Carrying a lower bound's operators from one geometry to the next: one N=O bond and one lone pair of nitrosyl fluoride

Nitrosyl fluoride (FNO, SMILES O=NF). Bond lengths in Å: O–N 1.14. We keep 6 electrons in 5 localized RHF/cc-pVDZ orbitals, and freeze the other 18. Filled in the mean field: 1 = sp(N), 2 = σ(O–N), 3 = π(O–N). Empty: 4 = π*(O–N), 5 = σ*(O–N).

Let a_p and b_p remove an up and a down electron from orbital p, and E_pq = a_p†a_q + b_p†b_q. Then H = Σ h_pq E_pq + ½ Σ (pq|rs) (E_pq E_rs − δ_qr E_ps) is defined by these rounded integrals, with h_pq = h_qp and (pq|rs) = (qp|rs) = (rs|pq). Any others are set to zero. That can drop small repulsion integrals, apart from their mean field, which we add to h. With that and the rounding, this H is only a model of the active space. Energies are in millihartree.
h11 = −3568, h22 = −4815, h33 = −3502, h44 = −3204, h55 = −3002, h12 = −150, h15 = 121, h25 = 100, h34 = 167
(11|11) = 822, (11|22) = 520, (11|33) = 465, (11|44) = 569, (11|55) = 555, (22|22) = 985, (22|33) = 682, (22|44) = 637, (22|55) = 840, (33|33) = 613, (33|44) = 584, (33|55) = 634, (44|44) = 616, (44|55) = 630, (55|55) = 788
(12|12) = 13, (13|13) = 33, (14|14) = 74, (15|15) = 43, (23|23) = 80, (24|24) = 27, (25|25) = 195, (34|34) = 182, (35|35) = 36, (45|45) = 44
(11|12) = 9, (11|15) = 56, (11|25) = −118, (11|34) = −163, (22|12) = −14, (22|15) = −67, (22|25) = 40, (22|34) = 27, (33|12) = −4, (33|15) = −43, (33|25) = 46, (33|34) = 55, (44|12) = 3, (44|15) = −20, (44|25) = −15, (44|34) = −23, (55|12) = −12, (55|15) = −41, (55|25) = 21, (55|34) = 12
(12|15) = −10, (12|25) = −27, (12|34) = −22, (13|14) = −48, (13|23) = 19, (13|24) = −16, (13|35) = −16, (13|45) = 15, (14|23) = −34, (14|24) = 17, (14|35) = 14, (14|45) = −25, (15|25) = −26, (15|34) = −27, (23|35) = 6, (23|45) = 52, (24|35) = 31, (24|45) = −6, (25|34) = 144, (35|45) = −2

E₀ is the lowest energy of this finite-basis H for 6 electrons with total spin 0. ⟨H⟩ is linear in the moments γ_pq = ⟨E_pq⟩ and Γ(pq|rs) = ⟨E_pq E_rs⟩ − δ_qr γ_ps, the spin-free one- and two-electron reduced density matrices (RDMs). As H is real, we can take the state to be real, with γ_pq = γ_qp and Γ(pq|rs) = Γ(rs|pq) = Γ(qp|sr). Minimizing ⟨H⟩ over all values of the moments that meet a chosen set of necessary conditions is a semidefinite program, and gives a lower bound (the variational 2-RDM method, or bootstrap).

Our operators are the excitations E_pq, the triplet excitations M_pq = √6 b_p†a_q, the singlet pairs S_pq = b_q a_p + b_p a_q, the triplet pairs T_pq = √6 a_q a_p, the hole pairs S† and T†, and c_p = √2 a_p and c†. The square roots only clear fractions. Averaging a state over all directions of its spin leaves γ and Γ unchanged, so we always do so, for trial states too. Then γ and Γ determine the averages of our operators' products. Normal ordering gives
⟨M_pq†M_rs⟩ = 3δ_pr γ_qs − Γ(qp|rs) − 2Γ(qs|rp)
⟨T_pq†T_rs⟩ = Γ(pr|qs) − Γ(ps|qr)
For holes, add 2δ_pq w_rs + 2δ_rs w_pq − δ_ps w_rq − δ_rq w_ps to each Γ(pq|rs), where w = δ − γ.

The N-representability conditions that we impose are:
- Sum rules, two for the number of electrons and one for the total spin: Σ γ_pp = 6, Σ_r Γ(pq|rr) = 5γ_pq and Σ_r Γ(pr|rq) = −γ_pq.
- Box bounds: 0 ≤ γ_pp ≤ 2, 0 ≤ Γ(pp|qq) ≤ 4, and any other γ is within ±1 and Γ within ±2.
- ⟨A†A⟩ ≥ 0 for each single operator A above.
- The square O†O has ⟨O†O⟩ ≥ 0 for every real combination O of the operators in a chosen basis, so that their moment matrix ⟨A†B⟩ is positive semidefinite. It has a block for each type of operator, and the constant 1 counts as type E. Complete blocks give the P (S, T), Q (S†, T†) and G (E, M) conditions.

This H is small enough to diagonalize, so we do that first. To make a trial state, we take the main kets of the exact lowest state, and optimize and round their amplitudes. This trial state, which we don't normalize, gives an upper bound. In its kets, pq creates the singlet pair a_p†b_q† + a_q†b_p†, and pp creates a_p†b_p†.
ψ = 500|11 22 33⟩ − 90|11 22 44⟩ − 27|22 33 44⟩ − 26|11 33 55⟩ − 16|11 25 34⟩ − 11|11 22 34⟩ + 10|11 23 45⟩ − 8|11 22 55⟩ + 8|11 44 55⟩ − 8|22 33 55⟩ + 7|15 22 34⟩ − 6|12 33 55⟩ − 4|11 25 44⟩ − 4|11 33 44⟩ − 4|14 22 35⟩ + 3|25 33 44⟩ + 2|12 44 55⟩
Its energy is U ≈ −15009.612, and its correlation energy, counted from its first ket, is 76. The orbitals hold 1.99, 1.99, 1.93, 0.08 and 0.02 electrons, each rounded separately. By the gap we mean U minus the lower bound, and by a gain or loss a rise or fall of the lower bound. We also solve with complete blocks beforehand, and use that bound and E₀ to judge our progress and decide when to stop.

We start from 40 operators, and add 4 by a quick search that, after each solve, takes the candidate with the highest estimated gain per operator. That gives this basis:
Complete blocks: S, S†, T†
Block E: E25, E34, E43, E52
The bound is then −15040.5.

At each step we look for single operators or small groups that would rule out the current minimizer, and shortlist them, mainly by cheap estimates that use ψ. We try each candidate by solving again, and keep the one that raises the bound most per operator. Those that we show or work through are picked afterwards: the winner, and a sample that favours large gains and violations. Choices are made before rounding, and ties or very near ties are broken arbitrarily. Gains, losses and computed bounds follow from the rounded gaps, so a very small gain or loss shows as zero. Moments, matrix entries, weights and other diagnostics are each rounded from unrounded values, so they can disagree in the last digits, or show as zero when small. Numbers are computed in floating point unless they are called proved. Proved bounds are rounded outwards, and the windows between them come from the printed numbers, as do percentages. By the minimizer we mean the optimal moments, taken near their analytic centre if they aren't unique.

The dual solution is a certificate: it writes ⟨H⟩ as the bound plus nonnegative terms, such as weighted squares. A term's slack is its value in ψ, so the slacks add up to the gap and show where the bound, or ψ, falls short. In a tight certificate, an operator's square can therefore have a large weight only if the operator nearly annihilates ψ. A certificate's split into squares isn't unique, so squares that we quote in different places can come from different splits.

Step 1. The gap is 30.9. We try 22 candidates.
Terms with most slack, taking at most one from each block: the square of T13† + 0.26 T14† + 0.23 T24† + 0.23 T23† + … with weight 190 has 9; the square of S34† − 0.48 S11† − 0.37 S12† + 0.23 S25† + … with weight 108 has 3.8; the square of E25 + 0.43 E34 + 0.18 E43 + 0.11 E52 with weight 513 has 2.6.
The off-diagonal moments that lower the minimizer's energy most, relative to ψ, are γ34 = −0.09 (−0.03 in ψ; coefficient 334 in ⟨H⟩, counting every term with this moment), γ15 = −0.08 (0.00 in ψ; coefficient 242 in ⟨H⟩) and Γ(15|34) = 0.35 (0.07 in ψ; coefficient −54 in ⟨H⟩).
As a check, we then solve for each operator not yet in block E, with these gains: the constant → 1.5; E11 → 1.2; E12 → 0.0; E13 → 0.0; E14 → 0.0; E15 → 13.6; E21 → 0.1; E22 → 1.6; E23 → 0.0; E24 → 0.0; E31 → 0.0; E32 → 0.0; E33 → 1.9; E35 → 0.0; E41 → 0.0; E42 → 0.0; E44 → 1.0; E45 → 0.0; E51 → 10.4; E53 → 0.0; E54 → 0.0; E55 → 0.3.
The best of these is also the best of our candidates. We keep E15, which moves an electron from σ*(O–N) to sp(N). Since E15 puts an electron into the nearly full sp(N), it nearly annihilates ψ, and its square averages to only 0.0033 there. The new certificate has E15 in the square of E34 + 0.95 E25 − 0.63 E15 + 0.18 E52 + …, with weight 154, and its cross terms with E15 supply −34 of the coefficient −52 of Γ(15|25) in ⟨H⟩.

In tables, O combines the new operators, and perhaps some already in the basis, so that its square has a negative average at the minimizer.

Steps 2 to 8, showing only what we keep:
step | gap | add | O | ⟨O†O⟩ | in ψ | gain
2 | 17.33 | E51 | E34 − 0.8 E15 + 0.25 E43 − 0.1 E51 + 0.1 E52 | −0.018 | 0.015 | 3.20
3 | 14.13 | E44 | E25 − 0.2 E44 + 0.08 E43 + 0.08 E52 | −0.0038 | 0.0062 | 1.71
4 | 12.42 | E33 | E34 + 0.2 E43 + 0.1 E52 + 0.06 E33 | −0.0080 | 0.012 | 1.14
5 | 11.28 | E11 | E25 − 0.18 E11 + 0.18 E33 + 0.1 E43 + 0.07 E52 | −0.0047 | 0.0042 | 1.89
6 | 9.39 | E24, E35, E41 | E35 + 0.6 E24 + 0.06 E41 | −0.016 | 0.0029 | 1.54
7 | 7.85 | E53 | E35 + 0.04 E53 + 0.03 E41 | −0.0033 | 0.0021 | 0.50
8 | 7.35 | E14 | E14 + E35 + 0.1 E41 | −0.0083 | 0.0058 | 0.61

With 10 operators added, the gap is 6.74. We stop here, and accept this gap against the 3.00 that complete blocks would leave. We try removing each operator in turn, and drop S12, S13, S14, S24, S35 and T45†, which add little. The gap is then 7.23.

The sum-of-squares certificate for the conditions that we chose, rounded to rational numbers and verified in exact arithmetic, proves E₀ ≥ −15016.85. These are some of its main squares:
weight | operator | slack
606 | E25 + 0.3 E34 + 0.14 E43 + 0.12 E33 + … | 0.8
201 | S22† + 0.2 S25† + 0.13 S12† + 0.1 S33† + … | 0.5
195 | E34 + 0.2 E43 − 0.17 E15 − 0.08 E44 + … | 0.6
31 | S44 − 0.47 S15 − 0.35 S34 − 0.25 S25 + … | 0.3
To see why E25 and E43 go together, note that E25|11 25 34⟩ = 2 E43|11 22 33⟩ and E25|11 23 45⟩ = −E43|11 22 33⟩. In ψ, |11 25 34⟩, |11 23 45⟩ and |11 22 33⟩ have amplitudes −16, 10 and 500, so they cancel in E25 + 0.084 E43. Its square averages to 0.0061 in ψ, against 0.020 for E25 alone.
Since S22† puts an electron into the nearly full σ(O–N), it nearly annihilates ψ, and its square averages to only 0.012 there.
Note that E34|11 22 44⟩ = E43|11 22 33⟩. These kets have amplitudes −90 and 500 in ψ, so they cancel in E34 + 0.18 E43. Its square averages to 0.019 in ψ, against 0.080 for E34 alone.

With the trial state, we have proved −15016.85 ≤ E₀ ≤ −15009.61, a window of 7.24, or 10% of ψ's correlation energy. Our earlier diagonalization gave E₀ ≈ −15009.95, so the lower bound is off by 6.90 and the upper by 0.34.

The next geometry: two empty orbitals and three lone pairs of nitrosyl fluoride with its O–N bond stretched to 2.00 Å. The orbitals are now 1 = pz(O), 2 = s(N), 3 = p(N), 4 = p(O), 5 = pz(N). We number each geometry's orbitals to match the last as well as we can, by their names, integrals and mean-field density, and carry each operator over by those numbers. H now has these integrals:
h11 = −2446, h22 = −3479, h33 = −3013, h44 = −2537, h55 = −2923, h15 = −61, h23 = 87, h24 = 98, h34 = −86
(11|11) = 776, (11|22) = 277, (11|33) = 294, (11|44) = 687, (11|55) = 261, (22|22) = 723, (22|33) = 656, (22|44) = 337, (22|55) = 667, (33|33) = 670, (33|44) = 355, (33|55) = 614, (44|44) = 754, (44|55) = 311, (55|55) = 697
(12|12) = 3, (13|13) = 4, (14|14) = 37, (15|15) = 13, (23|23) = 132, (24|24) = 24, (25|25) = 128, (34|34) = 65, (35|35) = 33, (45|45) = 7
(11|15) = −65, (11|23) = −55, (11|24) = 36, (11|34) = −105, (22|15) = 40, (22|23) = 6, (22|24) = −64, (22|34) = 105, (33|15) = 32, (33|23) = 14, (33|24) = −45, (33|34) = 103, (44|15) = −48, (44|23) = −65, (44|24) = 31, (44|34) = −102, (55|15) = 43, (55|23) = 13, (55|24) = −57, (55|34) = 102
(12|13) = −2, (12|14) = 4, (12|25) = 14, (12|45) = −3, (13|14) = −10, (13|25) = −4, (13|35) = 4, (13|45) = 3, (14|45) = −4, (15|23) = 4, (15|24) = −11, (15|34) = 23, (23|24) = 27, (23|34) = 11, (24|34) = −29, (25|35) = 7, (25|45) = −18, (35|45) = 9

As before, we first diagonalize H, solve with complete blocks, and make a trial state:
ψ = 50|15 22 34⟩ − 39|15 22 33⟩ − 23|11 22 33⟩ + 19|14 22 35⟩ + 14|11 22 34⟩ + 5|15 22 44⟩ + 5|22 33 55⟩ − 5|22 44 55⟩ + 3|11 22 44⟩ − 3|22 34 55⟩ + 2|12 33 45⟩ + 2|15 33 44⟩ + |11 23 44⟩ − |13 25 44⟩ + |14 25 33⟩
Its energy is U ≈ −11257.916. The orbitals hold 1.07, 2.00, 1.30, 0.70 and 0.93 electrons.

With the same 48 operators, the bound is −11661 and the gap is 403. This is what removing some of them would lose, for the last H and for this one:
operator | loss before | loss now
E14 | 0.55 | 1
E15 | 4.55 | 19
E35 | 2.57 | 1
E53 | 0.78 | 1
S22† | 146.7 | 219
S23† | 163.2 | 249
S44† | 11.23 | 50
T23† | 75.4 | 56

Steps 1 to 3, showing only what we keep:
step | gap | add | O | ⟨O†O⟩ | in ψ | gain
1 | 403 | 1 | E11 + E44 − 1.7 | −0.78 | 0.27 | 377
2 | 26.38 | E23 | E23 − 0.7 E11 + 0.5 E33 + 0.2 E15 | −0.074 | 0.051 | 6.29
3 | 20.09 | E31, E45 | E41 − 0.9 E31 − 0.8 E45 | −0.44 | 0.45 | 2.32

If a square averages to −v at the minimizer, forcing it up to zero should raise the bound by about kv²/2, where k is its stiffness. A new operator often gains more than that, since it allows other squares too. One extra solve gives the stiffness of every square: 1/k = gᵀ(∇²Φ)⁻¹g, where g is the gradient of that average with respect to the independent moments, and Φ = −μ Σ log det is the interior-point solver's barrier, summed over the blocks and scalar inequalities, at the central path's point with μ = gap/200.

Step 4. The gap is 17.77. We try 22 candidates, and show 7.
Slack in each block or other part of the certificate, leaving out any that rounds to zero: single operators 0.3, E 8.6, S 0.2, S† 5.2, T† 3.5.
Terms with most slack: the square of E44 − 0.5 E34 − 0.41 E23 − 1.32 + … with weight 112 has 2.9; the square of T15† + 0.37 T23† + 0.37 T34† − 0.11 T24† with weight 11 has 2.4; the square of S25† + 0.72 S14† − 0.61 S13† + 0.5 S35† + … with weight 14 has 1.9.
add | lowest eigenvector of the enlarged matrix | eigenvalue −v | eigenvector's square in ψ | k | kv²/2 | gain
E13, E54 | 0.6 E53 + 0.5 E14 + 0.5 E54 + 0.3 E41 + … | −0.057 | 0.081 | 200 | 0.32 | 0.37
E22 | 0.4 E11 − 0.3 E23 + 0.2 E22 − 0.8 + … | −0.0018 | 0.00054 | 260000 | 0.42 | 1.41
E55 | 0.7 E55 − 0.4 E11 − 0.4 E44 + 0.3 E34 + … | −0.023 | 0.010 | 2300 | 0.61 | 1.41
M15, M43, M44 | 0.7 M15 − 0.5 M43 − 0.4 M44 | −0.52 | 0.15 | 30 | 4.1 | 3.49
M22, M32 | M22 + 0.07 M32 | −0.011 | 0.0039 | 3600 | 0.22 | 0.29
S13, S14 | 0.9 S14 + 0.4 S13 + 0.3 S45 + … | −0.048 | 0.29 | 110 | 0.13 | 0.21
S13, S14, S35 | 0.7 S14 + 0.5 S45 + 0.4 S35 + 0.3 S13 + … | −0.073 | 0.20 | 92 | 0.25 | 0.24
We keep E22, which counts the electrons in s(N). The new certificate has E22 in the square of E11 + 0.93 E44 + 0.14 E22 − 2.28 + …, with weight 396.

Step 5. The gap is 16.36. We try 22 candidates, and show 8.
(a) The minimizer has Γ(22|55) = 1.72 (1.85 in ψ) and Γ(25|52) = −0.86 (−0.93 in ψ; coefficient 128 in ⟨H⟩). For A = T25†, B = T13†, C = T35† and D = T45†,
⟨A†A⟩ = 6 − 3γ22 − 3γ55 + Γ(22|55) − Γ(25|52) = 0.0097
⟨A†B⟩ = Γ(12|35) − Γ(15|32) = −0.024, ⟨B†B⟩ = 6 − 3γ11 − 3γ33 + Γ(11|33) − Γ(13|31) = 0.67
⟨A†C⟩ = −3γ23 + Γ(23|55) − Γ(25|53) = −0.108, ⟨B†C⟩ = 3γ15 + Γ(13|35) − Γ(15|33) = 0.17, ⟨C†C⟩ = 6 − 3γ33 − 3γ55 + Γ(33|55) − Γ(35|53) = 1.35
⟨A†D⟩ = −3γ24 + Γ(24|55) − Γ(25|54) = −0.038, ⟨B†D⟩ = Γ(14|35) − Γ(15|34) = 0.88, ⟨C†D⟩ = −3γ34 + Γ(34|55) − Γ(35|54) = 1.10, ⟨D†D⟩ = 6 − 3γ44 − 3γ55 + Γ(44|55) − Γ(45|54) = 2.03
So O = A + 0.2B + 0.2C − 0.2D has ⟨O†O⟩ = −0.011, against 0.037 in ψ.
Adding T45† would give the enlarged matrix the lowest eigenvalue −0.014, whose eigenvector's square has stiffness 550, which suggests a gain of 0.05. It gains 0.12.
(b) The minimizer has Γ(15|34) = −0.82 (−0.32 in ψ; coefficient 46 in ⟨H⟩). For A = M15, B = M43 and C = M44,
⟨A†A⟩ = 3γ55 − 2Γ(11|55) − Γ(15|51) = 0.01
⟨A†B⟩ = −2Γ(14|35) − Γ(15|34) = 0.71, ⟨B†B⟩ = 3γ33 − 2Γ(33|44) − Γ(34|43) = 2.08
⟨A†C⟩ = −2Γ(14|45) − Γ(15|44) = 0.03, ⟨B†C⟩ = 3γ34 − 3Γ(34|44) = −1.94, ⟨C†C⟩ = 3γ44 − 3Γ(44|44) = 1.85
So O = A − 0.7B − 0.6C has ⟨O†O⟩ = −1.0, against 0.27 in ψ.
Adding M15, M43 and M44 would give eigenvalue −0.53 and stiffness 28, so we expect 3.9. They gain 3.40.
Gains from other candidates: E21 → 0.14; M11, M34 and M51 → 2.48; M15 and M23 → 0.08; M15 and M43 → 1.32; M34 and M51 → 1.50; S13 and S35 → 0.09.
We keep M15, M43 and M44. Note that M43|15 22 33⟩ = M44|15 22 34⟩. These kets have amplitudes −39 and 50 in ψ, so they cancel in M43 + 0.78 M44. Its square averages to 0.49 in ψ, against 2.0 for M43 alone. The new certificate has M44 in the square of M15 − 0.75 M43 − 0.66 M44, with weight 5.1.

With 8 operators added, the gap is 12.96. We stop here, and accept this gap against the 7.44 that complete blocks would leave. We try removing each operator in turn, and drop 12 that add little. We keep these, with a gap of 13.85:
Complete blocks: S†
Block E: all but E12, E13, E21, E32, E42, E52, E54 and E55
Block M: M15, M43, M44
Block S: S44, S55
Block T†: all but T13†, T14†, T24† and T45†

The sum-of-squares certificate for the conditions that we chose, rounded to rational numbers and verified in exact arithmetic, proves E₀ ≥ −11271.77. These are some of its main squares:
weight | operator | slack
370 | E11 + 0.95 E44 − 0.45 E34 − 2.42 + … | 2.0
29 | E44 + 0.97 E24 − 0.82 E23 − 1.71 + … | 0.7
24 | E41 − 0.73 E31 − 0.44 E45 + 0.28 E14 + … | 2.4
6.1 | M15 − 0.63 M43 − 0.56 M44 | 1.5
Note that E41|15 22 33⟩ = −E31|15 22 34⟩. These kets have amplitudes −39 and 50 in ψ, so they cancel in E41 − 0.78 E31. Its square averages to 0.15 in ψ, against 0.41 for E41 alone.

With the trial state, we have proved −11271.77 ≤ E₀ ≤ −11257.91, a window of 13.86. Our earlier diagonalization gave E₀ ≈ −11259.09, so the lower bound is off by 12.68 and the upper by 1.18.

Here is a summary, with the gap that each H has if we give it the final basis, or complete blocks:
O–N in Å | gap at first | added | dropped | kept | gap then | with the final basis | with complete blocks
1.14 | 30.9 | 10 | 6 | 48 | 7.23 | 63.7 | 3.00
2 | 403 | 8 | 12 | 44 | 13.85 | 13.85 | 7.44